An infinite chain with unequal bonds of BeTe, with a cell of 9.9 bohr and model ions

The chain runs along x with period a = 9.9 bohr, and each cell holds Be at (0, 0, 0) and Te at (0.4, 0, 0), given as (x/a, y, z) with y and z in bohr. The atoms are clamped model ions, with Z = 2, r_c = 1 for Be, and Z = 6, r_c = 1 for Te. They repel as point charges, and attract an electron by −Z[erf(2r/r_c + 2) + erf(2r/r_c − 2)]/2r. Electrons, N = 8 per cell, move in all of three-dimensional space with kinetic energy p²/2 and repulsion 1/r (atomic units). Bound the ground-state energy per cell, e, in the limit of long periodic supercells. Then do the same for a second geometry (zigzag chain), with N = 8. That chain runs along x with period a = 7.5 bohr, and each cell holds Be at (0, 1.1, 0) and Te at (1/2, −1.1, 0), given as (x/a, y, z) with y and z in bohr.

Bounds are rounded outwards (lower ones down, upper ones up). Gaps, percentages and bounds on energy differences come from the printed numbers.

From below. Replace the repulsion by erf(r/s)/r with s = 1.8, which is smaller and has a positive Fourier transform. Its energy then lies above its tangent at any reference charge (Onsager). Neutralize each ion by Gaussian clouds ∝ exp(−r²/w²), with the charges Be 1.1 (w = 2.2) + 0.9 (w = 3.6); Te 6 (w = 1.8). The electrons become independent, and a cloud of charge q adds q erf(r/√(w² + s²))/r to its ion's potential, which makes it short-ranged:

r | 0.5 | 1 | 2 | 3 | 5
Be | 0.37 | −0.33 | −0.39 | −0.14 | −0.017
Te | 1.7 | −0.47 | −0.79 | −0.19 | −0.0066

The constants per cell are −N/(s√π) = −2.508 for the electrons' self-energy, −7.033 for the clouds', and 0.505 from the leftover repulsions Σqq′ erfc(d/√(w² + w′² + s²))/d between sites at distance d. They come from these pairs, at unrounded d:

pair | d | number per cell | energy
Be–Te | 3.960 | 1 | 0.438
Be–Te | 5.940 | 1 | 0.066
Be–Be | 9.900 | 1 | 0.001
others | – | – | 3×10⁻⁵

Neumann walls can only lower the levels, so cut space at a centred tube of cross-section 12 × 12. Outside it the potential exceeds −0.0067, so nothing there lies below the Fermi level, −0.145. Each screened ion's potential is negative from the walls on, so adding its mirror images lowers the potential inside and makes it periodic. Those bands are certified with 2875 cosine and plane waves, where a Schur complement for the others costs 0.0034, and on 14 k-points, where concavity in k costs 0.0021. With both allowances they sum to at least −2.072, and the occupied ones, with all but the farthest waves' part of that complement, are:

band | parity | near k = 0 | sampled range | electrons | energy
1 | even in y, even in z | −0.501 | −0.501 to −0.498 | 2 | −0.999
2 | even in y, even in z | −0.220 | −0.256 to −0.220 | 2 | −0.478
3 | even in y, odd in z | −0.151 | −0.151 to −0.145 | 2 | −0.296
4 | odd in y, even in z | −0.151 | −0.151 to −0.145 | 2 | −0.296
The energies total −2.069. Concavity, the farthest waves and rounding take off another 0.003.

From above. Take Bloch orbitals that vanish on the walls (2440 waves, periodic parts frozen around each of 5 k-points). Confining the electric field to the tube can only raise its energy (Thomson), which bounds the electrostatics by an Ewald sum over mirror images, whose cores only repel. The freezing damps exchange at separation r by no more than a factor 1 − (r/27)², and what lies beyond is negative and dropped.

trial state | kinetic | ions and Hartree ≤ | exchange ≤ | e ≤ | time
unpolarized | 2.913 | −10.024 | −2.043 | −9.15 | 3 s

The lower bound depends on the clouds as follows, each with its own s. The sums list the three constants in the order above, and gaps are relative to the trial state's exchange energy.

clouds | s | constants + bands | e ≥ | gap to −9.15, over 2.043 | time
points (w = 0) | 2.7 | −1.672 − 8.358 + 0.119 − 2.287 | −12.20 | 149% | 6 s
Be 2 (w = 2.8); Te 6 (w = 1.9) | 1.8 | −2.508 − 6.799 + 0.494 − 2.298 | −11.12 | 96% | 6 s
Be 1.1 (w = 2.2) + 0.9 (w = 3.6); Te 6 (w = 1.8) | 1.8 | −2.508 − 7.033 + 0.505 − 2.072 | −11.11 | 96% | 5 s

At fixed clouds, s trades two losses, measured here in the best trial state: the dropped repulsion erfc(r/s)/r, mirror images included, and the energy of the density's fluctuations about its mean.

s | dropped repulsion | fluctuations | constants + bands | e ≥
0.81 | 0.180 | 3.69 | −5.572 − 8.164 + 0.375 − 0.420 | −13.79
1.3 | 0.459 | 1.77 | −3.472 − 7.648 + 0.427 − 0.916 | −11.61
1.8 | 0.857 | 0.992 | −2.508 − 7.033 + 0.505 − 2.072 | −11.11
2.2 | 1.23 | 0.674 | −2.052 − 6.533 + 0.586 − 3.274 | −11.28
2.7 | 1.74 | 0.445 | −1.672 − 5.941 + 0.707 − 4.863 | −11.77

The walls can also be moved in. The spreads are the electrons' uncertified rms y and z.

tube | potential outside ≥ | e ≥ (Neumann) | spread | e ≤ (Dirichlet) | spread
7 × 7 | −0.18 | −11.52 | 1.54, 1.54 | −8.59 | 1.26, 1.26
10 × 10 | −0.024 | −11.14 | 1.54, 1.54 | −9.11 | 1.46, 1.46
12 × 12 | −0.0067 | −11.11 | 1.51, 1.51 | −9.15 | 1.51, 1.51

So −11.11 ≤ e ≤ −9.15, a gap of 0.245 per electron. Per cell it is 96% of the trial exchange energy and 21% of the upper bound's size. Narrowing the tube to 7 × 7 costs 0.41 below and 0.56 above. At s = 1.8 the two losses make up 43.7% and 50.6% of the gap, and the band sum's allowances 0.3%, which leaves 5.4% for the rest.

The second chain. With s = 1.8 and the clouds Be 2 (w = 2.5); Te 6 (w = 1.9), the pair terms include 0.493 from 2 Be–Te at 4.348, 0.004 from 1 Be–Be at 7.500 and 0.005 from 1 Te–Te at 7.500. In a tube of 14 × 12, the floor outside is −0.0032 and the bands fill to −0.157:

band | parity | near k = 0 | sampled range | electrons | energy
1 | even in z | −0.537 | −0.537 to −0.515 | 2 | −1.054
2 | even in z | −0.211 | −0.313 to −0.211 | 2 | −0.531
3 | even in z | −0.202 | −0.203 to −0.180 | 2 | −0.386
4 | odd in z | −0.180 | −0.180 to −0.157 | 2 | −0.338
The energies total −2.309. Concavity, the farthest waves and rounding take off another 0.002.

trial state | kinetic | ions and Hartree ≤ | exchange ≤ | e ≤ | time
unpolarized | 2.938 | −10.075 | −2.065 | −9.20 | 1 s

clouds | s | constants + bands | e ≥ | gap to −9.20, over 2.065 | time
points (w = 0) | 2.6 | −1.736 − 8.680 + 0.100 − 1.959 | −12.28 | 149% | 2 s
Be 2 (w = 2.5); Te 6 (w = 1.9) | 1.8 | −2.508 − 6.849 + 0.502 − 2.311 | −11.17 | 95% | 3 s
Be 1.1 (w = 2.3) + 0.9 (w = 2.9); Te 6 (w = 1.9) | 1.8 | −2.508 − 6.837 + 0.533 − 2.353 | −11.17 | 95% | 2 s

s | dropped repulsion | fluctuations | constants + bands | e ≥
0.81 | 0.183 | 3.67 | −5.572 − 7.859 + 0.323 − 0.458 | −13.57
1.3 | 0.470 | 1.75 | −3.472 − 7.403 + 0.393 − 1.054 | −11.54
1.8 | 0.885 | 0.981 | −2.508 − 6.849 + 0.502 − 2.311 | −11.17
2.2 | 1.28 | 0.666 | −2.052 − 6.391 + 0.617 − 3.541 | −11.37
2.7 | 1.83 | 0.439 | −1.672 − 5.839 + 0.795 − 5.170 | −11.89

tube | potential outside ≥ | e ≥ (Neumann) | spread | e ≤ (Dirichlet) | spread
9 × 7 | −0.17 | −11.43 | 1.79, 1.49 | −8.85 | 1.64, 1.28
12 × 10 | −0.018 | −11.19 | 1.73, 1.47 | −9.17 | 1.75, 1.45
14 × 12 | −0.0032 | −11.17 | 1.71, 1.45 | −9.20 | 1.78, 1.50

So −11.17 ≤ e ≤ −9.20, a gap of 0.246 per electron. Per formula unit, the second energy minus the first lies between −2.02 and 1.91, though the upper bounds alone differ by −0.05.